The lowest band of a two-dimensional electron in a reversing magnetic field

H = −∂²/∂x² + (−i∂/∂y − A(x))² + V(x) acts in the continuum plane. The field B = A′ is 1 for x < 0, −1 for 0 < x < 0.5 and 1 for x > 0.5, and A(0) = 0. V is 0.5 for 0 < x < 0.5, and otherwise 0. Enclose E, the bottom of the spectrum.

Bounds are rounded outwards (lower ones down, upper ones up), and the least values of G and the parabolas' minima are rounded down. Gaps come from the printed numbers.

Here A = x, −x and x − 1 in turn. For ψ = e^(iky)f(x), the potential for f is (A − k)² + V, with lowest level E(k). The commutator of the two velocities gives H ≥ B + V ≥ −0.5. Keeping some kinetic energy, H ≥ −0.36∂²/∂x² + 0.8B + V, a potential with steps 0.8, −0.3 and 0.8 whose spectrum starts above 0.631.

From above, take f = 25 − 4x² on −2.5 < x < 2.5, and 0 elsewhere.
x | ∫f² | ∫f′² | ∫Af² | ∫A²f²
−2.5 to 0 | 2500/3 | 1000/3 | −15625/24 | 15625/21
0 to 0.5 | 4564/15 | 8/3 | −1801/24 | 521/21
0.5 to 2.5 | 7936/15 | 992/3 | 704/15 | 10112/105
The best k is ⟨A⟩ ≈ −0.40749, with energy 0.4000 + 0.5191 − 0.1660 + 0.0913 (the last from V), so E ≤ 0.845.

At k = −0.2, for any continuous F, expanding ∫(f′ + Ff)² ≥ 0 bounds E(k) by the least of G = F′ − F² + (A + 0.2)² + V.
x | F | G | least
below −1.5 | −0.03 + 0.9x | 0.9391 + 0.454x + 0.19x² | 0.685
−1.5 to −1.25 | 0.92x | 0.96 + 0.4x + 0.1536x² | 0.699
−1.25 to −1 | 0.92x | 0.96 + 0.4x + 0.1536x² | 0.700
−1 to −0.75 | −0.04 + 0.88x | 0.9184 + 0.4704x + 0.2256x² | 0.673
−0.75 to −0.5 | −0.04 + 0.88x | 0.9184 + 0.4704x + 0.2256x² | 0.692
−0.5 to −0.25 | −0.06 + 0.84x | 0.8764 + 0.5008x + 0.2944x² | 0.699
−0.25 to 0 | −0.08 + 0.76x | 0.7936 + 0.5216x + 0.4224x² | 0.689
0 to 0.25 | −0.08 + 0.2x | 0.7336 − 0.368x + 0.96x² | 0.698
0.25 to 0.5 | −0.08 + 0.2x | 0.7336 − 0.368x + 0.96x² | 0.701
0.5 to 0.75 | −0.34 + 0.72x | 1.2444 − 1.1104x + 0.4816x² | 0.682
0.75 to 1 | −0.4 + 0.8x | 1.28 − 0.96x + 0.36x² | 0.680
1 to 1.25 | −0.44 + 0.84x | 1.2864 − 0.8608x + 0.2944x² | 0.670
1.25 to 1.5 | −0.49 + 0.88x | 1.2799 − 0.7376x + 0.2256x² | 0.681
1.5 to 1.75 | −0.49 + 0.88x | 1.2799 − 0.7376x + 0.2256x² | 0.677
1.75 to 2 | −0.49 + 0.88x | 1.2799 − 0.7376x + 0.2256x² | 0.680
above 2 | −0.53 + 0.9x | 1.2591 − 0.646x + 0.19x² | 0.727
So E(−0.2) ≥ 0.670, against an uncertified estimate of 0.718.

Outside −3 ≤ k ≤ 2.5, |A − k| ≥ 2.5 for 0 ≤ x ≤ 0.5. Any zero of A − k then has 2.5 magnetic lengths of uniform field on each side. Cut out with Neumann ends, that oscillator starts above 0.98|B|, and the potential is higher everywhere else, so E(k) ≥ 0.98. In between, E(k) − k² is a minimum of functions linear in k, so it's concave and lies above its chords. Fine step potentials bound E(k) at each node:
k | E(k) ≥ | parabola below E back to the last node (rounded) | its minimum
−3 | 0.999 | – | –
−2.2 | 0.998 | k² + 5.1988k + 7.5953 | 0.838 at −2.60
−1.5 | 0.969 | k² + 3.6586k + 4.2069 | 0.860 at −1.83
−1 | 0.870 | k² + 2.3020k + 2.1720 | 0.847 at −1.15
−0.7 | 0.784 | k² + 1.4133k + 1.2833 | 0.783 at −0.71
−0.4 | 0.725 | k² + 0.9033k + 0.9263 | 0.722 at −0.45
−0.3 | 0.718 | k² + 0.6300k + 0.8170 | 0.717 at −0.32
−0.19 | 0.718 | k² + 0.4900k + 0.7750 | 0.714 at −0.25
0 | 0.739 | k² + 0.3005k + 0.7390 | 0.716 at −0.15
0.5 | 0.870 | k² − 0.2380k + 0.7390 | 0.724 at 0.12
1.2 | 0.985 | k² − 1.5357k + 1.3879 | 0.798 at 0.77
1.8 | 0.998 | k² − 2.9783k + 3.1190 | 0.901 at 1.49
2.5 | 0.999 | k² − 4.2986k + 5.4954 | 0.875 at 2.15
The weakest stretch, −0.3 to −0.19, gives E ≥ 0.714.

Finite elements at k = −0.25 give E ≤ 0.717365. Adding nodes where the bound is weakest, with each E(k) bounded to five places:
nodes | weakest k | lower | gap/max abs(B) | seconds
2 | −0.25 | −6.6 | 7.3 | 0.9
4 | 1.20 | −0.7 | 1.4 | 1
7 | 0.50 | 0.49 | 0.23 | 2
11 | −0.42 | 0.704 | 0.013 | 3
16 | −0.15 | 0.71709 | 2.8e-4 | 4
17 | −0.26 | 0.717270 | 9.5e-5 | 5
With 17 nodes, the parabolas stay above the unrounded upper bound outside [−0.27, −0.23], so any minimizing k lies there.

At k = −0.25, ⟨x⟩ ≈ 0.25, ⟨(A − k)²⟩ ≈ 0.263 and E″ ≈ 0.74, and the regions hold 0.3939, 0.2122 and 0.3939 of the state (uncertified). The band dips at least 0.282 below the bulk Landau level 1.